A two-dimensional donor with Rashba coupling, in an in-plane Zeeman field

In effective atomic units, H = ½p² + 2(σ_xp_y − σ_yp_x) − 0.1σ_x − 1/r, with Pauli matrices σ. Enclose E, the second level with even parity under x → −x combined with σ_x, in the 2D continuum.

Bounds are rounded outwards (lower ones down, upper ones up), and each ε up to which W ≥ 0 is proved is rounded down. Gaps and percentages come from the printed numbers.

Without the attraction, H₀ has the lowest band ½p² − √((2p_y − 0.1)² + (2p_x)²). At its minimum the spin lies along the field, and the energy is E₀ = −2²/2 − 0.1 = −2.1. Below, a label (m, spin) stands for its normalized projection on the mirror sector, so that m = 0 with ↑ has the spinor (|↑⟩ + |↓⟩)/√2.

Giving 0.125p² to the attraction puts its second level in this sector, n = 3/2, at −(2/9)/0.25. Then the band of H₀ − 0.125p² starts at −2²/1.5 − 0.1 = −83/30. Together, E ≥ −3.6556.

To prove E ≥ ε, show that H − ε has at most one negative eigenvalue. For a share t of the kinetic energy, write H − ε = [t(p² + λ²)/2 − 1/r] + W. The bracket is diagonal in the Sturmians, which are Coulomb functions with the common exponent λ and ⟨1/r⟩ = 1. Its entries are tλn − 1, with n = radial nodes + |m| + ½, so only the first few are negative. If W ≥ 0, then W ≥ WP(PWP)⁻¹PW for any projector P (Aronszajn), and with P on a few Sturmians that leaves a finite matrix.

Now P takes all Sturmians with n ≤ N. The upper bound is Rayleigh–Ritz's in the same shells, with its own λ, and both are checked in interval arithmetic.
N | functions | λ | t | lower | upper | gap/binding | seconds, given λ
3/2 | 4 | 2.5 | 0.21 | −3.29 | −0.3 | 3.5 | 0.009
5/2 | 9 | 2.5 | 0.182 | −3.13 | −2.69 | 0.52 | 0.01
9/2 | 25 | 2.5 | 0.16 | −2.981 | −2.917 | 0.076 | 0.01
13/2 | 49 | 2.5 | 0.155 | −2.9518 | −2.9439 | 0.0093 | 0.02
19/2 | 100 | 2.5 | 0.154 | −2.94781 | −2.94750 | 3.7e-4 | 0.03
27/2 | 196 | 2.5 | 0.15 | −2.9476614 | −2.9476580 | 4.0e-6 | 0.04
39/2 | 400 | 2.5 | 0.15 | −2.9476596550 | −2.9476596520 | 3.5e-9 | 0.2
The binding energy obeys 0.8476596520 ≤ E₀ − E ≤ 0.8476596550, and relative gaps use its lower end. The earlier lower bound falls short of the best upper one by 84% (shared kinetic energy).

Keeping only the lowest angular momenta, at N = 19/2 and the same λ, with t searched afresh:
max abs(m) | its weight in ψ at N = 39/2 (uncertified) | lower | upper
0 | 6.8e-4 | −3.69 | −0.3
1 | 0.51738 | −3.29 | −2.45
2 | 0.47346 | −2.9571 | −2.9415
3 | 0.00841 | −2.94784 | −2.94743
4 | 7.0e-5 | −2.94781 | −2.94750

At N = 19/2 and λ = 2.5, a small t leaves more Sturmians with tλn < 1, and a large t makes W ≥ 0 fail sooner:
t | 1/(tλ) | W ≥ 0 is proved up to ε = | lower
0.02 | 20.0 | −2.2034 | none found
0.04 | 10.0 | −2.3084 | −3.23
0.08 | 5.00 | −2.5240 | −2.94863
0.154 | 2.60 | −2.9454 | −2.94781
0.3 | 1.33 | −3.8947 | −3.895

The best Ritz function's moments (uncertified) are ⟨1/r⟩ ≈ 1.20, ⟨r⟩ ≈ 1.04, ⟨σ_xp_y − σ_yp_x⟩ ≈ −2.34 and ⟨σ_x⟩ ≈ 0.145.

Other levels, bounded the same way:
sector | level | lower | upper | level − E ≥ | ≤
odd mirror parity | 1 | −4.97362 | −4.97361 | −2.02597 | −2.02595
even mirror parity | 1 | −5.10681 | −5.10680 | −2.15916 | −2.15914

Varying the Zeeman field:
Zeeman field | E₀ | binding at least | at most
0 | −2 | 0.94037 | 0.94038
0.05 | −2.05 | 0.89219 | 0.89220
0.1 | −2.1 | 0.84765 | 0.84766
0.2 | −2.2 | 0.76922 | 0.76923
0.4 | −2.4 | 0.65010 | 0.65011